A one-dimensional complex A₂B₂C with contact forces

The real line holds two bosons A of mass 2 and charge −1, two bosons B of mass 1 and charge 1 and one particle C of mass 2 and charge 3. H = Σpᵢ²/2mᵢ + Σgᵢⱼδ(xᵢ − xⱼ) over ten pairs (ħ = 1), with the charges' products g(AA) = 1, g(AB) = −1, g(AC) = −3, g(BB) = 1 and g(BC) = 3. Is A₂B₂C stable, and where is the bottom E of its spectrum?

Decimal bounds are rounded outwards (lower ones down, upper ones up). Percentages come from the printed bounds.

A pair of reduced mass μ has the cusp exp(−κ|x|), with κ = −μg: κ(AA) = −1 × 1 = −1, κ(AB) = 1 × 2/3 = 2/3, κ(AC) = 3 × 1 = 3, κ(BB) = −1 × 1/2 = −1/2 and κ(BC) = −3 × 2/3 = −2. So AB is bound at −½ × 2/3 × 1 = −1/3 and AC is bound at −½ × 3 × 3 = −9/2.

Hall–Post: the internal kinetic energy is the sum of the pairs' relative ones with weights (mᵢ + mⱼ)/8, and each weight divides that pair's energy. Dropping the AA, BB and BC repulsion leaves E ≥ −4 × (1/3)/(3/8) − 2 × (9/2)/(1/2) = −194/9 ≥ −21.5556.

Barta: E is at least the least Hψ/ψ of any positive ψ. The product ψ of the ten cusps cancels every δ, and decays in each gap at the rate a = Σκ of the pairs spanning it. With vᵢ = −∂ᵢ ln ψ/mᵢ, the 16 orderings up to reflection have
ordering | a | v | Hψ/ψ = −Σ½mv²
AABBC | 10/3, 26/3, 29/6, 2 | −5/3, −8/3, 23/6, 17/6, 1 | −89/4
AABCB | 10/3, 26/3, 29/6, −7/6 | −5/3, −8/3, 23/6, 3, −7/6 | −323/12
AACBB | 10/3, 26/3, −4/3, −7/6 | −5/3, −8/3, 5, −1/6, −7/6 | −427/12
ABABC | 10/3, 5/6, 29/6, 2 | −5/3, 5/2, −2, 17/6, 1 | −179/12
ABACB | 10/3, 5/6, 29/6, −7/6 | −5/3, 5/2, −2, 3, −7/6 | −235/12
ABBAC | 10/3, 5/6, −2/3, 2 | −5/3, 5/2, 3/2, −4/3, 1 | −353/36
ABBCA | 10/3, 5/6, −2/3, 10/3 | −5/3, 5/2, 3/2, −2, 5/3 | −497/36
ABCAB | 10/3, 5/6, 5/6, −7/6 | −5/3, 5/2, 0, 1, −7/6 | −91/12
ABCBA | 10/3, 5/6, 5/6, 10/3 | −5/3, 5/2, 0, −5/2, 5/3 | −425/36
ACABB | 10/3, −2/3, −4/3, −7/6 | −5/3, 2, 1/3, −1/6, −7/6 | −91/12
ACBAB | 10/3, −2/3, 5/6, −7/6 | −5/3, 2, −3/2, 1, −7/6 | −115/12
BAABC | −7/6, 5/6, 29/6, 2 | 7/6, −1, −2, 17/6, 1 | −385/36
BAACB | −7/6, 5/6, 29/6, −7/6 | 7/6, −1, −2, 3, −7/6 | −553/36
BABAC | −7/6, 5/6, −2/3, 2 | 7/6, −1, 3/2, −4/3, 1 | −67/12
BACAB | −7/6, 5/6, 5/6, −7/6 | 7/6, −1, 0, 1, −7/6 | −121/36
BBAAC | −7/6, −4/3, −2/3, 2 | 7/6, 1/6, −1/3, −4/3, 1 | −43/12
The least value, in AACBB, proves E ≥ −427/12 ≥ −35.5834. The rate between B₂ and A₂C is −4/3, so ψ is not normalizable and is no trial state.

The v need not be a gradient. Squaring ∂ᵢ + mᵢvᵢ proves E ≥ −max Σ½mv² whenever the separation speeds of two neighbours, before and after their exchange, add up to at least −2g: −2 for AA, 2 for AB, 6 for AC, −2 for BB and −6 for BC. The optimum rounds to this, with v reversed and negated in mirror images.
ordering | v | Σ½mv²
AABBC | −0.63, −1.62, 2.76, 1.77, 0 | 8.39655
AABCB | −0.4, −1.4, 3.56, 0, 0 | 8.4568
AACBB | −0.65, −1.65, 2.3, 0, 0 | 8.435
ABABC | −1.12, 1.27, −1.11, 3.21, 0.01 | 8.4451
ABACB | −1.11, 1.41, −1.55, 1.95, 0 | 8.43115
ABBAC | −1.2, 1.68, 0.68, −1.64, 1.64 | 8.4616
ABBCA | −1.49, 2, 1, −1.36, 1.36 | 8.4193
ABCAB | −1.66, 2.19, −0.96, 1.54, 0.01 | 8.4469
ABCBA | −1.18, 2.36, 0, −2.36, 1.18 | 8.3544
ACABB | −2.1, −0.05, 2, 0.26, 0 | 8.4463
ACBAB | −1.65, 0.83, −2.02, 1.72, 0.23 | 8.43645
BAABC | 0, −0.39, −1.39, 3.57, 0 | 8.45665
BAACB | −0.11, −0.63, −1.63, 2.32, 0 | 8.44225
BABAC | −0.17, −1.05, 1.42, −1.54, 1.98 | 8.41715
BACAB | −0.2, −2.05, 0, 2.05, 0.2 | 8.445
BBAAC | 0, −0.15, −0.62, −1.62, 2.33 | 8.44895
In BAACB, for instance, BA has −0.52 + 2.52 = 2 with ABACB, AA has 2 × (−1) = −2, AC has 3.95 + 2.05 = 6 with BACAB and CB has −2.32 − 3.57 = −5.89 with BAABC. Hence E ≥ −8.4616.

For an upper bound, let the rate in a gap depend freely on the two groups that it separates: a = 3.6 for A–AB₂C, 0.01 for B–A₂BC, 5 for C–A₂B₂, 6.5 for A₂–B₂C, 2.9 for AB–ABC, 2.8 for AC–AB₂, 0.48 for B₂–A₂C and 5.4 for BC–A₂B.
ordering | probability, rounded to sum to 1 | v | Σ½mv² | contacts Σga
AABBC | under 0.0001 | −1.8, −1.45, 1.1, 0.4, 2.5 | 12.28 | 3.6 − 6.5 + 5.4 + 15 = 17.5
AABCB | 0.0006 | −1.8, −1.45, 1.1, 2.695, 0.01 | 13.21 | 3.6 − 6.5 + 16.2 + 0.03 = 13.33
AACBB | 0.0069 | −1.8, −1.45, 3.01, 0.47, 0.01 | 14.51 | 3.6 − 19.5 + 1.44 + 0.01 = −14.45
ABABC | under 0.0001 | −1.8, 0.7, −1.25, 0.4, 2.5 | 11.38 | −3.6 − 2.9 − 5.4 + 15 = 3.1
ABACB | 0.0014 | −1.8, 0.7, −1.25, 2.695, 0.01 | 12.31 | −3.6 − 2.9 − 16.2 + 0.03 = −22.67
ABBAC | under 0.0001 | −1.8, 0.7, 0.1, −1.1, 2.5 | 10.95 | −3.6 + 2.9 − 2.8 − 15 = −18.5
ABBCA | under 0.0001 | −1.8, 0.7, 0.1, −0.4, 1.8 | 6.890 | −3.6 + 2.9 + 8.4 − 10.8 = −3.1
ABCAB | 0.0026 | −1.8, 0.7, 0, 1.445, 0.01 | 5.573 | −3.6 + 8.7 − 8.7 − 0.01 = −3.61
ABCBA | under 0.0001 | −1.8, 0.7, 0, −0.7, 1.8 | 6.970 | −3.6 + 8.7 + 8.7 − 3.6 = 10.2
ACABB | 0.0160 | −1.8, 0.4, 1.16, 0.47, 0.01 | 4.856 | −10.8 − 8.4 − 0.48 + 0.01 = −19.67
ACBAB | 0.0026 | −1.8, 0.4, −0.1, 1.445, 0.01 | 5.493 | −10.8 + 8.4 − 2.9 − 0.01 = −5.31
BAABC | 0.0010 | −0.01, −1.445, −1.25, 0.4, 2.5 | 9.981 | −0.01 + 2.9 − 5.4 + 15 = 12.49
BAACB | 0.4948 | −0.01, −1.445, −1.25, 2.695, 0.01 | 10.91 | −0.01 + 2.9 − 16.2 + 0.03 = −13.28
BABAC | 0.0019 | −0.01, −1.445, 0.1, −1.1, 2.5 | 9.553 | −0.01 − 2.9 − 2.8 − 15 = −20.71
BACAB | 0.4607 | −0.01, −1.445, 0, 1.445, 0.01 | 4.176 | −0.01 − 8.7 − 8.7 − 0.01 = −17.42
BBAAC | 0.0115 | −0.01, −0.47, −1.16, −1.1, 2.5 | 8.916 | 0.01 − 0.48 + 2.8 − 15 = −12.67
The unrounded entries give E ≤ −7.5431, and sums of 3, 8 and 24 such functions, with identical particles told apart and then symmetrized, give −7.6966, −7.7927 and −7.8091 (4.2 s).

Against E ≤ −7.8091, relative gaps are 176% for Hall–Post, 356% for Barta and 8.1% for the unrounded v, whose bound is −8.4429 (50 ms). Dropping the AA repulsion lowers that to −9.658. Dropping the BB repulsion lowers that to −8.455. Dropping the BC repulsion lowers that to −10.216.

The same bound on the fragments gives thresholds of at least −8.4368 for B + A₂BC, at least −8.4243 for B₂ + A₂C, at least −5.0359 for AC + AB₂, at least −4.8335 for AB + ABC, at least −4.5001 for A + AB₂C, at least −1.0987 for C + A₂B₂, at least −0.6724 for BC + A₂B and 0 for A₂ + B₂C. The upper bound is not below the value for B + A₂BC, so stability is left open.